Two-photon Rabi model with a Kerr term: which of two sectors lies lower

A doublet (σz = ±1, σ₊ = σ₋† = |↑⟩⟨↓|) couples to an untruncated oscillator a. In units of a's quantum,
H = a†a + 1.5σz + 0.1a†²a² + 0.6(a² + a†²)(σ₊ + σ₋).
E₁ is the lowest energy among the states that H connects to |0,↓⟩ (no quanta), and E₂ the same for |1,↓⟩. Enclose E₂ − E₁.

Bounds are rounded outwards (lower ones down, upper ones up), and pivots are rounded down. Gaps come from the printed numbers.

First sector. a²σ₊ annihilates |0,↓⟩, and a†²σ₊ and a†²σ₋ alternately generate |0,↓⟩, |2,↑⟩, |4,↓⟩, |6,↑⟩, |8,↓⟩, …. In this chain d(n) = ⟨n|H|n⟩ and β(n) = ⟨n−1|H|n⟩², counting sites from 0.
|4j,↓⟩: d(2j) = 4j − 1.5 + 0.1(4j)(4j−1) = 1.6j² + 3.6j − 1.5, β(2j) = 0.36(4j)(4j−1).
|4j+2,↑⟩: d(2j+1) = (4j+2) + 1.5 + 0.1(4j+2)(4j+1) = 1.6j² + 5.2j + 3.7, β(2j+1) = 0.36(4j+2)(4j+1).
Thus d = −1.5, 3.7, 3.7, 10.5, 12.1, 20.5, 23.7, 33.7, … and β = 0, 0.72, 4.32, 10.8, 20.16, 32.4, 47.52, 65.52, ….

Second sector. a²σ₊ annihilates |1,↓⟩, and a†²σ₊ and a†²σ₋ alternately generate |1,↓⟩, |3,↑⟩, |5,↓⟩, |7,↑⟩, |9,↓⟩, ….
|4j+1,↓⟩: d(2j) = (4j+1) − 1.5 + 0.1(4j+1)(4j) = 1.6j² + 4.4j − 0.5, β(2j) = 0.36(4j+1)(4j).
|4j+3,↑⟩: d(2j+1) = (4j+3) + 1.5 + 0.1(4j+3)(4j+2) = 1.6j² + 6j + 5.1, β(2j+1) = 0.36(4j+3)(4j+2).
Thus d = −0.5, 5.1, 5.5, 12.7, 14.7, 23.5, 27.1, 37.5, … and β = 0, 2.16, 7.2, 15.12, 25.92, 39.6, 56.16, 75.6, ….

In the first sector, ψ = (50, −10, 4, −1) has Σψ² = 2617 and Σdψ² = −3750 + 370 + 59.2 + 10.5 = −3310.3, and the links subtract 2(500√0.72 + 40√4.32 + 4√10.8) ≥ 1041, so ⟨H⟩ ≤ (−3310.3 − 1041)/2617 ≤ −1.662. For any weight q > 0, a link can lower the energy by at most qψ(n)² + (β/q)ψ(n−1)², by a completed square. So H ≥ diag R, with R(n) = d(n) − q(n) − β(n+1)/q(n+1) and q(0) = 0. In the second sector, q(2j) = 1.25(4j+1) and q(2j+1) = 1.25(4j+3) give, for n ≥ 1,
R(2j) = 1.6j² + 4.4j − 0.5 − 1.25(4j+1) − 0.288(4j+2) = 1.6j² − 1.752j − 2.326,
R(2j+1) = 1.6j² + 6j + 5.1 − 1.25(4j+3) − 0.288(4j+4) = 1.6j² − 0.152j + 0.198.
Beyond site 3, R(n) ≥ R(4) = 0.57 ≥ x = −0.965, so there the pivots of H − x, eliminated inwards by p(n) = d(n) − x − β(n+1)/p(n+1), are at least q(n). From q(4) = 11.25, rounding down:
p(3): 13.665 − 25.92/11.25 → 11.361
p(2): 6.465 − 15.12/11.361 → 5.134
p(1): 6.065 − 7.2/5.134 → 4.662
p(0): 0.465 − 2.16/4.662 → 0.001
All are positive, so E₂ ≥ −0.965 > −1.662 ≥ E₁.

Conversely, for E₂, ψ = (20, −6, 3, −1) has Σψ² = 446 and Σdψ² = −200 + 183.6 + 49.5 + 12.7 = 45.8, and the links subtract 2(120√2.16 + 18√7.2 + 3√15.12) ≥ 472.65, so ⟨H⟩ ≤ (45.8 − 472.65)/446 ≤ −0.957. For E₁, q(2j) = 1.25(4j) and q(2j+1) = 1.25(4j+2) give
R(2j) = 1.6j² + 3.6j − 1.5 − 1.25(4j) − 0.288(4j+1) = 1.6j² − 2.552j − 1.788,
R(2j+1) = 1.6j² + 5.2j + 3.7 − 1.25(4j+2) − 0.288(4j+3) = 1.6j² − 0.952j + 0.336.
Beyond site 3, R(n) ≥ R(4) = −0.492 ≥ x = −1.667, and from q(4) = 10:
p(3): 12.167 − 20.16/10 → 10.151
p(2): 5.367 − 10.8/10.151 → 4.303
p(1): 5.367 − 4.32/4.303 → 4.363
p(0): 0.167 − 0.72/4.363 → 0.001
Hence 0.697 ≤ E₂ − E₁ ≤ −0.957 + 1.667 = 0.71.

With more digits, and the two gaps' sum relative to the splitting of about 0.703:
last site kept | E₁ | E₂ | both gaps/splitting | decided | time
1 | [−2.74, −1.63] | [−2.48, −0.86] | 3.9 | no | 9 ms
2 | [−1.669, −1.658] | [−0.975, −0.938] | 0.068 | yes | 8 ms
3 | [−1.6652, −1.6636] | [−0.9635, −0.9583] | 0.0097 | yes | 5 ms
4 | [−1.66493, −1.66465] | [−0.96271, −0.96175] | 0.0018 | yes | 7 ms
6 | [−1.6648105, −1.6648075] | [−0.9622894, −0.9622801] | 1.7e-5 | yes | 8 ms
So 0.702518 ≤ E₂ − E₁ ≤ 0.702531 from the last row, against 1 without the coupling. The last row's upper states have ⟨a†a⟩ ≈ 0.111 and ⟨σz⟩ ≈ −0.926, against ⟨a†a⟩ ≈ 1.29 and ⟨σz⟩ ≈ −0.820 (uncertified).

With the couplings scaled by λ:
λ | E₂ − E₁
0.25 | [0.984, 0.985]
0.5 | [0.935, 0.936]
0.75 | [0.847, 0.848]
1 | [0.702, 0.703]
1.25 | [0.467, 0.468]
1.5 | [0.130, 0.131]
2 | [0.000770, 0.000771]